The band edge of a layered potential

(a) A particle on the line has H = −d²/dx² + V (ħ²/2m = 1). V is periodic, and each period has layers of widths w = (1, 1/2) and heights h = (0, 2). Enclose the bottom E₀ of the spectrum.
(b) As in (a), with h = (0, 6).
(c) As in (a), with h = (0, 16).

Bounds are rounded outwards (lower ones down, upper ones up), the free gap is rounded down, and the rank-one test's sum is rounded up. Percentages come from the rounded numbers as printed.

(a) The bottom belongs to a periodic function, and H ≥ V + W′ − W² for any W. The mean of V is μ = 1/(3/2) = 2/3, an upper bound. With W′ = μ − V, W passes the interfaces at 0, 2/3, 0 plus a constant, so centring it gives E₀ ≥ 2/3 − (1/3)² = 5/9 > 0.555555.

On one period −d²/dx² ≥ Δ(1 − |1⟩⟨1|), with Δ ≤ 4π²/(Σw)², the free gap, and |1⟩ the normalized constant. By Cauchy–Schwarz, H ≥ E if E < Δ and Σw/(h + Δ − E) ≤ Σw/Δ. Here 16π²/9 > 17 = Δ, and E = 123/200 passes the rank-one test: 200/3277 + 100/3677 ≤ 0.0882276 ≤ 3/34. So E₀ ≥ 123/200 = 0.615.

For an upper bound let g be periodic with mean zero and g″ = V − μ, so that ∫Vg = −∫g′². At depth t in each layer, the first-order correction is
  g = −1/36 + t/3 − t²/3: ∫g′² = 1/27, ∫g² = 1/720
  g = −1/36 − t/3 + 2t²/3: ∫g′² = 1/54, ∫g² = 7/4320
In all ∫g′² = 1/18, ∫g² = 13/4320 and ∫(V − μ)g² = 1/810. So 1 + g gives E₀ ≤ 2/3 + (−1/18 + 1/810)/(3/2 + 13/4320) = 4094/6493 < 0.630526.

So 0.615000 ≤ E₀ ≤ 0.630526, a gap of 43% of the depth below V's mean (0.0362). Numerically (uncertified) E₀ ≈ 0.6305007. On the same scale the lower bounds 0.555555 and 0.615000 miss it by 207% and 43%, and the upper bounds 0.666667 and 0.630526 by 100% and 0.070%.

(b) The mean of V is μ = 3/(3/2) = 2, an upper bound. With W′ = μ − V, W passes the interfaces at 0, 2, 0 plus a constant, so centring it gives E₀ ≥ 2 − 1² = 1.

Here 16π²/9 > 17 = Δ, and E = 19/12 passes the rank-one test: 12/185 + 6/257 ≤ 0.088212 ≤ 3/34. So E₀ ≥ 19/12 > 1.5833.

At depth t in each layer, the first-order correction is
  g = −1/12 + t − t²: ∫g′² = 1/3, ∫g² = 1/80
  g = −1/12 − t + 2t²: ∫g′² = 1/6, ∫g² = 7/480
In all ∫g′² = 1/2, ∫g² = 13/480 and ∫(V − μ)g² = 1/30. So 1 + g gives E₀ ≤ 2 + (−1/2 + 1/30)/(3/2 + 13/480) = 1242/733 < 1.6945.

So 1.5833 ≤ E₀ ≤ 1.6945, a gap of 36% of the depth below V's mean (0.308). Numerically (uncertified) E₀ ≈ 1.69210. On the same scale the lower bounds 1.0000 and 1.5833 miss it by 225% and 35%, and the upper bounds 2.0000 and 1.6945 by 100% and 0.78%.

(c) The mean of V is μ = 8/(3/2) = 16/3, an upper bound. With W′ = μ − V, W passes the interfaces at 0, 16/3, 0 plus a constant, so centring it gives E₀ ≥ 16/3 − (8/3)² = −16/9 > −1.778, no better than min V.

Here 16π²/9 > 17 = Δ, and E = 3 passes the rank-one test: 1/14 + 1/60 ≤ 0.0881 ≤ 3/34. So E₀ ≥ 3.

At depth t in each layer, the first-order correction is
  g = −2/9 + 8t/3 − 8t²/3: ∫g′² = 64/27, ∫g² = 4/45
  g = −2/9 − 8t/3 + 16t²/3: ∫g′² = 32/27, ∫g² = 14/135
In all ∫g′² = 32/9, ∫g² = 26/135 and ∫(V − μ)g² = 256/405. So 1 + (3/4)g gives E₀ ≤ 16/3 + (−10/3 + 16/45)/(3/2 + 13/120) = 672/193 < 3.482.

So 3.000 ≤ E₀ ≤ 3.482, a gap of 26% of the depth below V's mean (1.86). Numerically (uncertified) E₀ ≈ 3.4735. On the same scale the lower bounds −1.778 and 3.000 miss it by 282% and 25%, and the upper bounds 5.334 and 3.482 by 100% and 0.46%.